Two unequal rooms joined by two doors

The hard box 0 < x < 19, 0 < y < 11 has a thin hard wall at x = 11, open for 0 < y < 1 and 6 < y < 9. Bound the lowest levels of the continuum −∇².

Bounds, including those on the lowest level's shift, are rounded outwards (lower ones down, upper ones up). Gaps, percentages and the shift come from the printed numbers.

Without the wall, the first levels are 482π²/43681 = 0.1089 and 845π²/43681 = 0.1909. With the doors shut, the first is 2π²/121 = 0.16313396. At energy E, the mode sin qy with q = mπ/11 has κ = √(q² − E), and with unit value at the wall and zero at both ends, its slope drops there by D = κ(coth 11κ + coth 8κ).

Weinstein's method lowers the levels by relaxing ψ = 0 on the wall to the single condition ∫gψ dy = 0. Take g = −1 on (1, 1.25), 2 on (1.25, 5.75), 12 on (5.75, 6), 8 on (9, 9.25) and 1 on (9.25, 11), so that G = ∫g sin qy dy = [−cos(q) + 3 cos(5q/4) + 10 cos(23q/4) − 12 cos(6q) + 8 cos(9q) − 7 cos(37q/4) − cos(11q)]/q. At E = 0.158:

m | κ | D | G | G²/D ≤
1 | 0.27646523i | −2.9486 | 11.4127 | −44.17
2 | 0.4102 | 0.8217 | 2.767 | 9.32
3 | 0.7590 | 1.518 | 0.655 | 0.29
4 | 1.071 | 2.142 | −3.343 | 5.22
5 | 1.37156 | 2.7431 | 4.6610 | 7.92
6 | 1.667 | 3.334 | −2.606 | 2.04
7 | 1.9593 | 3.919 | −3.806 | 3.70
8 | 2.250 | 4.500 | 1.597 | 0.57
9 | 2.5395 | 5.079 | −0.172 | 0.01
10 | 2.828 | 5.656 | −1.352 | 0.33

The later terms add at most 13.28, for a total of at most −1.49. A negative total means that the constraint removes the one level below E, so λ₁ ≥ 0.158. From above, let ψ solve −∇²ψ = Eψ in each room. Across the doors it is piecewise linear, with 0 at the ends and 0 at 0.5, 5 at 6.5, 6 at 7.5 and 4 at 8.5. Its transform is F = [−10 sin(6q) + 9 sin(13q/2) + 3 sin(15q/2) + 6 sin(17q/2) − 8 sin(9q)]/q². At E = 0.16:

m | κ | D | F | F²D ≤
1 | 0.280059i | −4.8114 | 10.6050 | −541.1
2 | 0.40776 | 0.8168 | −10.541 | 90.8
3 | 0.7577 | 1.515 | 1.033 | 1.7
4 | 1.0701 | 2.1402 | 7.2051 | 111.2
5 | 1.371 | 2.742 | −6.817 | 127.5
6 | 1.6663 | 3.333 | 0.919 | 2.9
7 | 1.959 | 3.918 | 2.852 | 31.9
8 | 2.2495 | 4.499 | −1.904 | 16.4
9 | 2.539 | 5.078 | −0.153 | 0.2
10 | 2.828 | 5.656 | 0.015 | 0.1

The later terms add at most 74.5, for a total of at most −83.9. This has the sign of ∫|∇ψ|² − Eψ², so λ₁ ≤ 0.16. With several functions of each kind the sums become matrices, whose negative eigenvalues count the levels. The first row below starts afresh, with a constant g on each piece of wall and a single hat function in each door, and later rows subdivide these, most finely near the wall's tips.

functions g, ψ | λ₁ | λ₂ | λ₃ | λ₄ | λ₁'s gap/shift | time
2, 2 | 0.1547 to 0.1603 | 0.217 to 0.229 | 0.357 to 0.392 | 0.4073 to 0.4078 | 136% | 90 ms
10, 7 | 0.15878 to 0.15923 | 0.2253 to 0.2263 | 0.3828 to 0.3855 | 0.4075 to 0.4077 | 11% | 0.1 s
19, 16 | 0.15896 to 0.15907 | 0.2257 to 0.2260 | 0.3839 to 0.3846 | 0.4075 to 0.4076 | 2.7% | 0.2 s
38, 35 | 0.159008 to 0.159019 | 0.2258 to 0.2259 | 0.3842 to 0.3843 | 0.4075 to 0.4076 | 0.27% | 0.4 s

The shift of λ₁ from the shut room is 0.004114 to 0.004126, and the table divides by the first. That is 7.6% of what removing the wall would give, with 36% of it open.